A four-state model of the spatial extent of hydrogen peroxide, bounded by hand

Hydrogen peroxide, HOOH, is a chain H–O–O–H with dihedral angle τ (0° is cis), with its middle bond along z. It has O–H = 0.97 Å, O–O = 1.44 Å, ∠HOO = 100° and τ = 121°. Take the Coulomb Hamiltonian Ĥ of 10 electrons (8 more are frozen) in 8 orbitals: 3b² 3a² 4a² 5a² 4b² of Hartree–Fock (RHF) in cc-pVDZ, and the 3 virtual combinations closest to the STO-3G space. A is the spatial extent, Σr² over the 10 active electrons, about the centre of nuclear charge (in a₀²).

Keep only the RHF determinant Φ and the normalized parts 4a² → 5b² of ĤΦ, 3a → 6a of AΦ and 4a 5a → 5b² of ĤΦ. In that order, rounding defines a finite model. With rows separated by semicolons, the energy above Φ's, in 0.01 Eh, is
H = [0, 12, 0, 8; 12, 106, 0, 6; 0, 0, 90, 0; 8, 6, 0, 93],
and A = 42.825 + 0.1B, with
B = [0, 0, 28, 0; 0, −26, 0, −4; 28, 0, 30, 0; 0, −4, 0, −28].
Enclose ⟨B⟩ in the lowest eigenvector ψ of H, whose eigenvalue is E₀. Bounds are rounded outwards.

The bounds on s² and 2sΔ, and the second proof's energy U, are rounded up before they are used. Widths and the percentage come from the printed numbers.

Without its first row and column, H has Gershgorin discs that start at 106 − 6 = 100, 90 and 93 − 6 = 87. By interlacing, its second eigenvalue is at least β = 87. The discs of B give −32 ≤ B ≤ 58. A trial vector with mean energy U and variance σ² is within an angle of ψ whose sine s obeys s² ≤ σ²/(σ² + (β − U)²). If B has mean b and variance Δ² in it, splitting ψ along and across it gives b − 2sΔ − s²(b + 32) ≤ ⟨B⟩ ≤ b + 2sΔ + s²(58 − b).

Φ itself has U = b = 0, σ² = 12² + 8² = 208 and Δ² = 28² = 784. So s² ≤ 208/(208 + 87²) ≈ 0.0268, 2sΔ ≤ 9.17, and ⟨B⟩ lies in [−11, 11].

First-order perturbation theory gives (1, −12/106, 0/90, −8/93), and 20 times that rounds to v = (20, −2, 0, −2). Then v·v = 408, Hv = (−40, 16, 0, −38) and Bv = (0, 60, 560, 64), so U = −756/408 ≈ −1.85294, σ² = 3300/408 − U² ≈ 4.6548, b = −248/408 ≈ −0.608 and Δ² = 321296/408 − b² ≈ 787.1. So s² ≤ 4.6548/(4.6548 + 88.853²) ≈ 0.000590, 2sΔ ≤ 1.37, and ⟨B⟩ lies in [−2.0, 0.8].

Correcting each entry but the first by its residual over H_ii − U gives (20, −2 − 12.3/107.9, 0/91.9, −2 + 41.7/94.9), and 5 times that rounds to v = (100, −11, 0, −8). Then v·v = 10185, Hv = (−196, −14, 0, −10) and Bv = (0, 318, 2800, 268), so U = −19366/10185 ≈ −1.901424, σ² = 38712/10185 − U² ≈ 0.18547, b = −5642/10185 ≈ −0.554 and Δ² = 8012948/10185 − b² ≈ 786.4. So s² ≤ 0.18547/(0.18547 + 88.901²) ≈ 2.35×10⁻⁵, 2sΔ ≤ 0.272, and ⟨B⟩ lies in [−0.83, −0.28].

A second proof needs no gap. If H + λB − L is positive, its mean in ψ gives λ⟨B⟩ ≥ L − E₀ ≥ L − U, with U = −1.9014 from the last v. Each L is just under the lowest eigenvalue of H + λB, found numerically, at the best of 12 round λ of each sign. For λ = 0.02 and L = −1.917 that matrix is [1.917, 12, 0.56, 8; 12, 107.397, 0, 5.92; 0.56, 0, 92.517, 0; 8, 5.92, 0, 94.357]. Eliminating from the last row up, exactly but shown rounded, leaves [1.23872, 11.49808, 0.56; 11.49808, 107.02558, 0; 0.56, 0, 92.517], then [1.23534, 11.49808; 11.49808, 107.02558], and finally 1.23534 − 11.49808²/107.02558 ≈ 6×10⁻⁵. All pivots are positive, so ⟨B⟩ ≥ (−1.917 + 1.9014)/0.02 = −0.78.

For λ = −0.01 and L = −1.8988 that matrix is [1.8988, 12, −0.28, 8; 12, 108.1588, 0, 6.04; −0.28, 0, 91.5988, 0; 8, 6.04, 0, 95.1788]. Eliminating from the last row up, exactly but shown rounded, leaves [1.22638, 11.49232, −0.28; 11.49232, 107.7755, 0; −0.28, 0, 91.5988], then [1.22553, 11.49232; 11.49232, 107.7755], and finally 1.22553 − 11.49232²/107.7755 ≈ 8×10⁻⁵. All pivots are positive, so ⟨B⟩ ≤ (−1.8988 + 1.9014)/(−0.01) = −0.26.

The two intervals are about equally wide. Together they put ⟨B⟩ in [−0.78, −0.28], and this model's ⟨A⟩ in [42.747, 42.797] a₀². Diagonalization (uncertified) gives E₀ = −1.9031, a second eigenvalue of 90.0 against β = 87, and ⟨B⟩ = −0.523, of whose size the width is 96%. With all ¹A states of these orbitals, ⟨A⟩ would be 42.97; the bounds cover neither the truncation nor the rounding.